A two-dimensional donor in a disc with a magnetic field and a Robin wall: local-energy bounds

In effective atomic units, H = ½(−i∇ + A)² − 1/r acts in the 2D continuum region r < 8, with ∂ψ/∂r = −½ψ at r = 8. The vector potential A_φ = 0.05r describes a uniform field B = 0.1. States go as e^(imφ). Bound E, the second level with m = −3, from both sides. Levels are counted within that sector.

Bounds are rounded outwards (lower ones down, upper ones up). Gaps come from the printed numbers.

Here ½(m/r + A_φ)² = 4.5/r² − 0.15 + 0.00125r².

Put r = 8x and write the radial function as r³ f(x). On 0 < x < 1,
  Hf = [−25x f″ − 175f′ − (400 + 480x − 256x³)f]/(3200x).
The boundary condition is f′(1) = −7f(1). Any such f with one simple node and a bounded local energy e = Hf/f is the second eigenfunction of H − e, with eigenvalue 0, so E lies between the extremes of e. The node is put at x = 5/7. For e to stay finite, f needs f′(0) = −(16/7)f(0) (the cusp) and f″(5/7) = −(49/5)f′(5/7).

The simplest choice is f = 198625 − 454000x + 52490x² + 446152x³ − 244755x⁴ = (5 − 7x)(39725 − 35185x − 38761x² + 34965x³). Then e = (1631600 − 321475x + 1848610x² − 3223820x³ − 1240352x⁴ + 1118880x⁵)/(15890000 − 14074000x − 15504400x² + 13986000x³), which is least at x = 1 and greatest near x = 0.85, so −0.63 ≤ E ≤ 0.43.

Degree 5 allows:
  f = (5 − 7x)(1925 − 1705x − 3393x² + 4781x³ − 1568x⁴) = 9625 − 22000x − 5030x² + 47656x³ − 41307x⁴ + 10976x⁵,
  f′ = −22000 − 10060x + 142968x² − 165228x³ + 54880x⁴,
  f″ = −10060 + 285936x − 495684x² + 219520x³,
  3200x·Hf = 6192000x − 19595800x² + 27123000x³ − 27076080x⁴ + 14149280x⁵ + 6931456x⁶ − 10574592x⁷ + 2809856x⁸,
  e = (154800 − 273175x + 295630x² − 263020x³ − 14496x⁴ + 152992x⁵ − 50176x⁶)/(770000 − 682000x − 1357200x² + 1912400x³ − 627200x⁴).
Expand both polynomials in x^j(1 − x)^(6 − j):
j | numerator | denominator | ratio
0 | 154800 | 770000 | 0.201
1 | 655625 | 3938000 | 0.166
2 | 1251755 | 6782800 | 0.185
3 | 1283750 | 5063600 | 0.254
4 | 560474 | 1696800 | 0.330
5 | 80385 | 264000 | 0.304
6 | 2555 | 16000 | 0.160
The denominators are positive, so f has no other zero and e is a weighted mean of the ratios. Rows 6 and 4, rounded outwards, prove 0.159 ≤ E ≤ 0.331. Subdivision sharpens that to 0.159 ≤ E ≤ 0.283, with e least at x = 1.

The next level in the sector is Δ ≈ 0.461 higher. Polynomials that share a numerical solution's node, near x = 0.7018, are fitted to flatten e about its energy. Checked exactly, they give:
degree | lower | upper | gap/Δ | seconds
6 | 0.212 | 0.252 | 0.087 | 0.01
8 | 0.2271 | 0.2288 | 0.0037 | 0.02
10 | 0.227889 | 0.227925 | 7.8e-5 | 0.03
12 | 0.22790647 | 0.22790691 | 9.5e-7 | 0.03

At E ≈ 0.22791 the eigenfunction's series begins 1 − 2.29x − 0.738x² + 4.53x³ − 0.665x⁴ − 4.22x⁵, and f/9625 begins 1 − 2.29x − 0.523x² + 4.95x³ − 4.29x⁴ + 1.14x⁵. The printed f of degree 5 has ⟨r⟩ ≈ 4.996, against 5.048 for the eigenfunction (both uncertified). Its bounds are 0.27 Δ apart, while its mean energy is only 4.7e-4 Δ below E (from unrounded values). With the node held at 5/7, the fit of degree 12 gives only 0.206 ≤ E ≤ 0.265, a gap of 0.13 Δ.

Local-energy bounds on the same level with ∂ψ/∂r = −σψ at r = 8:
σ | lower | upper
0 | 0.15945 | 0.15946
0.1 | 0.17495 | 0.17496
1 | 0.27079 | 0.27080
∞ (ψ = 0) | 0.37730 | 0.37731